From DQ towards DQG, one inequality at a time: 6-borylfulvene (C₆H₇B), (6e, 6o)

The model geometry is C1, with these bond lengths in Å: C1–C2 1.34; C1–C5 1.46; C2–C3 1.46; C3–C4 1.34; C4–C5 1.46; C5–C6 1.35; B–C6 1.54; C1–H1 1.07; C2–H2 1.08; C3–H3 1.08; C4–H4 1.07; C6–H5 1.09; B–H6 1.17; B–H7 1.17. Angles: C4–C5–C1 106°, C6–C5–C1 127°, C2–C1–C5 108°, B–C6–C5 127°, H1–C1–C5 124°, H4–C4–C5 124°, H5–C6–C5 115°, H2–C2–C1 127°, H3–C3–C4 127°, H6–B–C6 121°, H7–B–C6 119°. Dihedrals: C4–C5–C1–C2 0°, C6–C5–C1–C2 179°, C3–C4–C5–C1 0°, B–C6–C5–C1 −1°, H1–C1–C5–C4 180°, H4–C4–C5–C1 180°, H5–C6–C5–C1 −177°, H2–C2–C1–C5 179°, H3–C3–C4–C5 −179°, H6–B–C6–C5 41°, H7–B–C6–C5 −140°. H is the Coulomb Hamiltonian of 6 electrons in the 6 natural orbitals of a singlet CASSCF/6-31G solution, with 21 inner orbitals kept full. This finite model is defined by its integrals in double precision, and its lower bounds say nothing about the continuum.

Orbitals (main atomic weights):
1: σ(C4–C5); C5 2p 40%, C4 2p 35%
2: σ(C4–H4); H4 1s 43%, C4 2p 40%
3: π(C3–C4); C4 2p 50%, C3 2p 45%
4: π*(C3–C4); C4 2p 46%, C3 2p 46%
5: σ*(C4–H4); H4 1s 42%, C4 2s 28%
6: σ*(C4–C5); C4 2p 43%, C5 2p 22%, C5 2s 14%

The determinant Φ with occupations |222000⟩ lies at −255.7988 hartree. E is H's lowest singlet eigenvalue, in millihartree (mEh) from there, and −E will be called the correlation energy. Starting from the DQ lower bound, how much does each short violated inequality of type G buy?

Energy bounds are rounded outwards (lower ones down, upper ones up). The gaps and percentages that follow come from the printed numbers.

⟨H⟩ is linear in the one- and two-electron density matrices (the moments), so its minimum under conditions that every state obeys is a lower bound, here certified in interval arithmetic. The minimizing moments are called the optimum. With annihilators a, occupations n = a†a and their total N, ⟨B†B⟩ ≥ 0 for any linear combination B of monomials aa (D), a†a† (Q) or a†a (G). The moments are spin-invariant, and obey the sum rules ⟨X(N − 6)⟩ = ⟨XS_z⟩ = 0 for X = 1 or a†a.

Full CI (175 singlet functions) gives a state Ψ with the leading weights |222000⟩ 0.942, |220200⟩ 0.037, |202020⟩ 0.0049, |022002⟩ 0.0030, |022011⟩ 0.0021, |211110⟩ 0.0019 and occupations 1.983, 1.981, 1.919, 0.082, 0.020, 0.015. Ψ proves E ≤ −65.14 and is numerically exact, so a lower bound's gap to that is its own slack. DQ gives E ≥ −196.4, a gap of 202% of the correlation energy, and DQG gives E ≥ −70.11 (7.6%, in 0.2 s). Each step below finds a few monomials that expose a violation in the last optimum, imposes the condition on all their combinations (a small block of its matrix), and minimizes again. Progress is given as a share of the way from DQ to DQG. Moments are uncertified, and those of the DQ optimum include the occupations 1.921, 1.921, 1.921, 0.079, 0.078, 0.079.

Step 1. The optimum violates G on orbital 4 [π*(C3–C4)]. For B = a†₄↑a₄↓, B†B = (1−n₄↑)n₄↓ = n₄↓ − n₄↑n₄↓ has the mean 0.002 in Ψ, but −0.013 in that optimum. Then E ≥ −194.9, up by 1.5, and 1.2% of the way.

Step 2. The optimum violates G on orbitals 2 [σ(C4–H4)], 3 [π(C3–C4)], 4 [π*(C3–C4)] and 5 [σ*(C4–H4)]. Take B₁ = a†₄↓a₃↓, B₂ = a†₃↑a₄↑ and B₃ = a†₂↑a₅↑.
rounded mean of | Ψ | after step 1
B₁†B₁ = n₃↓(1−n₄↓) = n₃↓ − n₃↓n₄↓ | 0.958 | 0.959
B₂†B₂ = (1−n₃↑)n₄↑ = n₄↑ − n₃↑n₄↑ | 0.040 | 0.041
B₃†B₃ = (1−n₂↑)n₅↑ = n₅↑ − n₂↑n₅↑ | 0.007 | 0.040
B₁†B₂ = a†₃↓a₄↓a†₃↑a₄↑ = a†₃↑a†₃↓a₄↓a₄↑ | −0.191 | −0.197
B₁†B₃ = a†₃↓a₄↓a†₂↑a₅↑ = −a†₂↑a†₃↓a₅↑a₄↓ | 0.024 | 0.172
B₂†B₃ = a†₄↑a₃↑a†₂↑a₅↑ = −a†₂↑a†₄↑a₅↑a₃↑ | −0.007 | 0.000
For B = B₁ + 2B₂ − 2B₃, the last column gives ⟨B†B⟩ = 0.959 + 4×0.041 + 4×0.040 − 4×0.197 − 4×0.172 − 8×0.000 = −0.193, against 0.342 in Ψ. Then E ≥ −184.2, up by 10.7, and 9.7% of the way.

Step 3. The optimum violates G on orbitals 1 [σ(C4–C5)], 3 [π(C3–C4)], 4 [π*(C3–C4)] and 6 [σ*(C4–C5)]. Take B₁ = a†₄↓a₃↓, B₂ = a†₃↑a₄↑ and B₃ = a†₁↑a₆↑.
rounded mean of | Ψ | after step 2
B₁†B₁ = n₃↓(1−n₄↓) = n₃↓ − n₃↓n₄↓ | 0.958 | 0.955
B₂†B₂ = (1−n₃↑)n₄↑ = n₄↑ − n₃↑n₄↑ | 0.040 | 0.045
B₃†B₃ = (1−n₁↑)n₆↑ = n₆↑ − n₁↑n₆↑ | 0.006 | 0.037
B₁†B₂ = a†₃↓a₄↓a†₃↑a₄↑ = a†₃↑a†₃↓a₄↓a₄↑ | −0.191 | −0.178
B₁†B₃ = a†₃↓a₄↓a†₁↑a₆↑ = −a†₁↑a†₃↓a₆↑a₄↓ | 0.021 | 0.168
B₂†B₃ = a†₄↑a₃↑a†₁↑a₆↑ = −a†₁↑a†₄↑a₆↑a₃↑ | −0.006 | 0.002
For B = B₁ + 3B₂ − 3B₃, the last column gives ⟨B†B⟩ = 0.955 + 9×0.045 + 9×0.037 − 6×0.178 − 6×0.168 − 18×0.002 = −0.419, against 0.208 in Ψ. Then E ≥ −180.8, up by 3.4, and 12% of the way.

Step 4. The optimum violates G on orbitals 4 [π*(C3–C4)] and 5 [σ*(C4–H4)]. Take B₁ = a†₅↓a₄↓ and B₂ = a†₄↑a₅↑.
rounded mean of | Ψ | after step 3
B₁†B₁ = n₄↓(1−n₅↓) = n₄↓ − n₄↓n₅↓ | 0.040 | 0.002
B₂†B₂ = (1−n₄↑)n₅↑ = n₅↑ − n₄↑n₅↑ | 0.010 | 0.000
B₁†B₂ = a†₄↓a₅↓a†₄↑a₅↑ = a†₄↑a†₄↓a₅↓a₅↑ | 0.002 | 0.013
In the last column B₂ has a mean square of about zero, which by Cauchy–Schwarz leaves no room for such a cross term. For B = B₁ − B₂, ⟨B†B⟩ = 0.002 + 0.000 − 2×0.013 = −0.024, against 0.046 in Ψ. Then E ≥ −180.0, up by 0.8, and 13% of the way.

Step 5. The optimum violates G on orbitals 4 [π*(C3–C4)] and 5 [σ*(C4–H4)]. For B = a†₄↑a₅↓, B†B = (1−n₄↑)n₅↓ = n₅↓ − n₄↑n₅↓ has the mean 0.008 in Ψ, but −0.008 in that optimum. Then E ≥ −179.0, up by 1.0, and 14% of the way.

Step 6. The optimum violates G on orbitals 1 [σ(C4–C5)], 2 [σ(C4–H4)], 5 [σ*(C4–H4)] and 6 [σ*(C4–C5)]. Take B₁ = a†₅↓a₂↓, B₂ = a†₆↑a₁↑ and B₃ = a†₂↑a₅↑.
rounded mean of | Ψ | after step 5
B₁†B₁ = n₂↓(1−n₅↓) = n₂↓ − n₂↓n₅↓ | 0.987 | 0.964
B₂†B₂ = n₁↑(1−n₆↑) = n₁↑ − n₁↑n₆↑ | 0.990 | 0.963
B₃†B₃ = (1−n₂↑)n₅↑ = n₅↑ − n₂↑n₅↑ | 0.007 | 0.036
B₁†B₂ = a†₂↓a₅↓a†₆↑a₁↑ = −a†₂↓a†₆↑a₅↓a₁↑ | 0.002 | 0.000
B₁†B₃ = a†₂↓a₅↓a†₂↑a₅↑ = a†₂↑a†₂↓a₅↓a₅↑ | −0.071 | −0.148
B₂†B₃ = a†₁↑a₆↑a†₂↑a₅↑ = −a†₁↑a†₂↑a₆↑a₅↑ | −0.012 | −0.187
For B = B₁ + B₂ + 5B₃, the last column gives ⟨B†B⟩ = 0.964 + 0.963 + 25×0.036 + 2×0.000 − 10×0.148 − 10×0.187 = −0.523, against 1.326 in Ψ. Then E ≥ −172.6, up by 6.4, and 19% of the way.

Step 7. The optimum violates G on orbitals 1 [σ(C4–C5)], 2 [σ(C4–H4)], 3 [π(C3–C4)], 4 [π*(C3–C4)], 5 [σ*(C4–H4)] and 6 [σ*(C4–C5)]. Take B₁ = a†₆↑a₂↑, B₂ = a†₄↓a₃↓ and B₃ = a†₁↑a₅↑.
rounded mean of | Ψ | after step 6
B₁†B₁ = n₂↑(1−n₆↑) = n₂↑ − n₂↑n₆↑ | 0.985 | 0.957
B₂†B₂ = n₃↓(1−n₄↓) = n₃↓ − n₃↓n₄↓ | 0.958 | 0.955
B₃†B₃ = (1−n₁↑)n₅↑ = n₅↑ − n₁↑n₅↑ | 0.002 | 0.031
B₁†B₂ = a†₂↑a₆↑a†₄↓a₃↓ = −a†₂↑a†₄↓a₆↑a₃↓ | −0.001 | 0.001
B₁†B₃ = a†₂↑a₆↑a†₁↑a₅↑ = a†₁↑a†₂↑a₆↑a₅↑ | 0.012 | 0.169
B₂†B₃ = a†₃↓a₄↓a†₁↑a₅↑ = −a†₁↑a†₃↓a₅↑a₄↓ | −0.018 | −0.132
For B = B₁ − B₂ − 5B₃, the last column gives ⟨B†B⟩ = 0.957 + 0.955 + 25×0.031 − 2×0.001 − 10×0.169 − 10×0.132 = −0.325, against 1.695 in Ψ. Then E ≥ −169.6, up by 3.0, and 21% of the way.

Step 8. The optimum violates G on orbitals 1 [σ(C4–C5)], 2 [σ(C4–H4)], 3 [π(C3–C4)], 4 [π*(C3–C4)] and 5 [σ*(C4–H4)]. Take B₁ = a†₄↑a₁↓, B₂ = a†₄↑a₂↓ and B₃ = a†₃↑a₅↓.
rounded mean of | Ψ | after step 7
B₁†B₁ = n₁↓(1−n₄↑) = n₁↓ − n₁↓n₄↑ | 0.952 | 0.950
B₂†B₂ = n₂↓(1−n₄↑) = n₂↓ − n₂↓n₄↑ | 0.951 | 0.947
B₃†B₃ = (1−n₃↑)n₅↓ = n₅↓ − n₃↑n₅↓ | 0.001 | 0.023
B₁†B₂ = (1 − n₄↑)a†₁↓a₂↓ | 0.000 | 0.003
B₁†B₃ = a†₁↓a₄↑a†₃↑a₅↓ = a†₁↓a†₃↑a₅↓a₄↑ | 0.018 | 0.106
B₂†B₃ = a†₂↓a₄↑a†₃↑a₅↓ = a†₂↓a†₃↑a₅↓a₄↑ | −0.024 | −0.142
For B = B₁ − B₂ − 6B₃, the last column gives ⟨B†B⟩ = 0.950 + 0.947 + 36×0.023 − 2×0.003 − 12×0.106 − 12×0.142 = −0.257, against 1.435 in Ψ. Then E ≥ −168.8, up by 0.8, and 22% of the way.

Step 9. The optimum violates G on orbitals 1 [σ(C4–C5)], 3 [π(C3–C4)], 4 [π*(C3–C4)] and 6 [σ*(C4–C5)]. Take B₁ = a†₄↑a₃↑, B₂ = a†₃↓a₄↓ and B₃ = a†₁↑a₆↑.
rounded mean of | Ψ | after step 8
B₁†B₁ = n₃↑(1−n₄↑) = n₃↑ − n₃↑n₄↑ | 0.958 | 0.956
B₂†B₂ = (1−n₃↓)n₄↓ = n₄↓ − n₃↓n₄↓ | 0.040 | 0.044
B₃†B₃ = (1−n₁↑)n₆↑ = n₆↑ − n₁↑n₆↑ | 0.006 | 0.035
B₁†B₂ = a†₃↑a₄↑a†₃↓a₄↓ = a†₃↑a†₃↓a₄↓a₄↑ | −0.191 | −0.162
B₁†B₃ = a†₃↑a₄↑a†₁↑a₆↑ = −a†₁↑a†₃↑a₆↑a₄↑ | 0.009 | 0.142
B₂†B₃ = a†₄↓a₃↓a†₁↑a₆↑ = −a†₁↑a†₄↓a₆↑a₃↓ | −0.003 | 0.000
For B = B₁ + 3B₂ − 3B₃, the last column gives ⟨B†B⟩ = 0.956 + 9×0.044 + 9×0.035 − 6×0.162 − 6×0.142 − 18×0.000 = −0.157, against 0.226 in Ψ. Then E ≥ −168.0, up by 0.8, and 22% of the way.

Step 10. The optimum violates G on orbitals 5 [σ*(C4–H4)] and 6 [σ*(C4–C5)]. Take B₁ = a†₅↑a₆↓ and B₂ = a†₆↑a₅↓.
rounded mean of | Ψ | after step 9
B₁†B₁ = (1−n₅↑)n₆↓ = n₆↓ − n₅↑n₆↓ | 0.0053 | 0.0002
B₂†B₂ = n₅↓(1−n₆↑) = n₅↓ − n₅↓n₆↑ | 0.0076 | −0.0002
B₁†B₂ = a†₆↓a₅↑a†₆↑a₅↓ = −a†₆↑a†₆↓a₅↓a₅↑ | −0.0029 | −0.0036
The last column's −0.0002 for B₂ is already impossible, and the cross term makes it worse. For B = B₁ + B₂, ⟨B†B⟩ = 0.0002 − 0.0002 − 2×0.0036 = −0.0072, against 0.0071 in Ψ. Then E ≥ −167.9, up by 0.1, and 23% of the way.

Some later steps, taken in the same way:
step | type | the block's lowest eigenvalue | E ≥ | of the way | gap over −E
15 | G | −0.0018 | −167.4 | 23% | 157%
20 | G | −0.0014 | −167.0 | 23% | 156%
30 | G | −0.00036 | −166.5 | 24% | 156%
37 | G | −0.000009 | −166.4 | 24% | 155%

At step 10, withdrawing the block of step 1, 2, 3, 4, 5, 6, 7, 8, 9 or 10 would cost under 0.1, 2.9, 1.6, 0.6, 0.1, 2.3, 2.1, 0.9, 0.8 or 0.1 mEh. After step 37 the search finds nothing more to add. After step 37, the whole matrix still has an eigenvalue of −0.46 in G.